Is there a gap in a four-state chain with the moves 02 ↔ 22 and 10 ↔ 30?

Each site of an infinite chain has the states |0⟩, |1⟩, |2⟩, |3⟩, and H = Σhᵢ, where hᵢ acts on 2 consecutive sites as P₁ + P₂ + P₃, with orthogonal projectors on
P₁: 2|02⟩ − 3|22⟩
P₂: 2|10⟩ − |30⟩
P₃: |31⟩
Bound Δ, the infimum of the positive spectrum over all finite defects and domain walls between zero-energy states.

All bounds are rounded outwards (lower ones down, upper ones up). The percentage after “at least” comes from the printed bounds, and is rounded down.

The moves conserve the count N(1) + N(3). Up to period 3, the repeating patterns on which no term acts are 0, 1, 3, 12, 23, 012, 032, 112, 132 and 233.

Upper bounds. H maps a finite defect in such patterns only to other shapes and positions of it, and any positive level among these is at least Δ. A search of hundreds of defects for low levels gave these examples:
- …333 000… and …333 1 000… form a closed class, which stays in place. On it 5H = [[1,−2], [−2,9]]. Here the lowest level is (5 − 2√5)/5 ≤ 0.1056.
- …333 02 000…, …333 22 000…, …333 102 000… and …333 122 000… form a closed class, which stays in place. On it 65H = [[33,−30,−26,0], [−30,45,0,0], [−26,0,137,−30], [0,0,−30,110]]. Here the lowest level is at most 0.07715, a root of 65x³ − 260x² + 253x − 18.
- …111 00002 000… belongs to a closed class of 32 shapes, which stays in place. Here there is 1 zero mode, and the next level is at most 0.02894.
- …000 2 000… reaches more than 1000 shapes. Keeping 3, 10, 40, 200, 1000 of them, always adding the narrowest neighbour (widths up to 3, 5, 7, 9, 11), and minimizing ⟨H²⟩/⟨H⟩, which ignores zero modes, gives Δ ≤ 0.183, 0.0666, 0.0305, 0.0174, 0.0123.

On 3 sites, h₁+h₂ splits the strings on which it acts into connected classes:
002 022 202 222: [[4,−6,0,0], [−6,13,0,−6], [0,0,4,−6], [0,−6,−6,18]]/13, characteristic polynomial x(x − 1)(13x² − 26x + 4), eigenvalues 0, (13 − 3√13)/13, 1, (13 + 3√13)/13
010 030 (and 8 more with this spectrum): [[4,−2], [−2,1]]/5, eigenvalues 0, 1
031 (and 6 more with this spectrum): 1
102 122 302 322: [[72,−30,−26,0], [−30,45,0,0], [−26,0,33,−30], [0,0,−30,45]]/65, characteristic polynomial x(x − 1)(13x² − 26x + 9), eigenvalues 0, (13 − 2√13)/13, 1, (13 + 2√13)/13
310 330: [[9,−2], [−2,1]]/5, characteristic polynomial 5x² − 10x + 1, eigenvalues (5 − 2√5)/5, (5 + 2√5)/5

Lower bounds. Let εₘ be the least nonzero level of m consecutive terms with open ends. Terms more than 1 apart commute, so their products are ≥ 0, and ‖h‖ ≤ 1. Squaring the block and adding its translates, as Knabe did, then gives Δ ≥ (mεₘ − 1)/(m − 1), which no length below makes positive. A semidefinite program also looks for a γ for which H² − γH splits into positive m-term pieces and positive distant products, so Δ ≥ γ.
m | largest matrix | εₘ ≥ | in the class of | unknowns in the program | γ | seconds
2 | 4 | 0.1055 | 310 | 3 | fails (≈ −0.66) | 0.02
3 | 8 | 0.0557 | 0002 | 31 | fails (≈ −0.094) | 0.05
4 | 16 | 0.0322 | 00002 | 226 | fails (≈ −0.040) | 0.2
5 | 32 | 0.0210 | 000002 | 1441 | fails (≈ −0.015) | 2

So Δ ≤ 0.0123, and none of these lower bounds is positive. The level ε₅ exceeds Δ by at least 70%.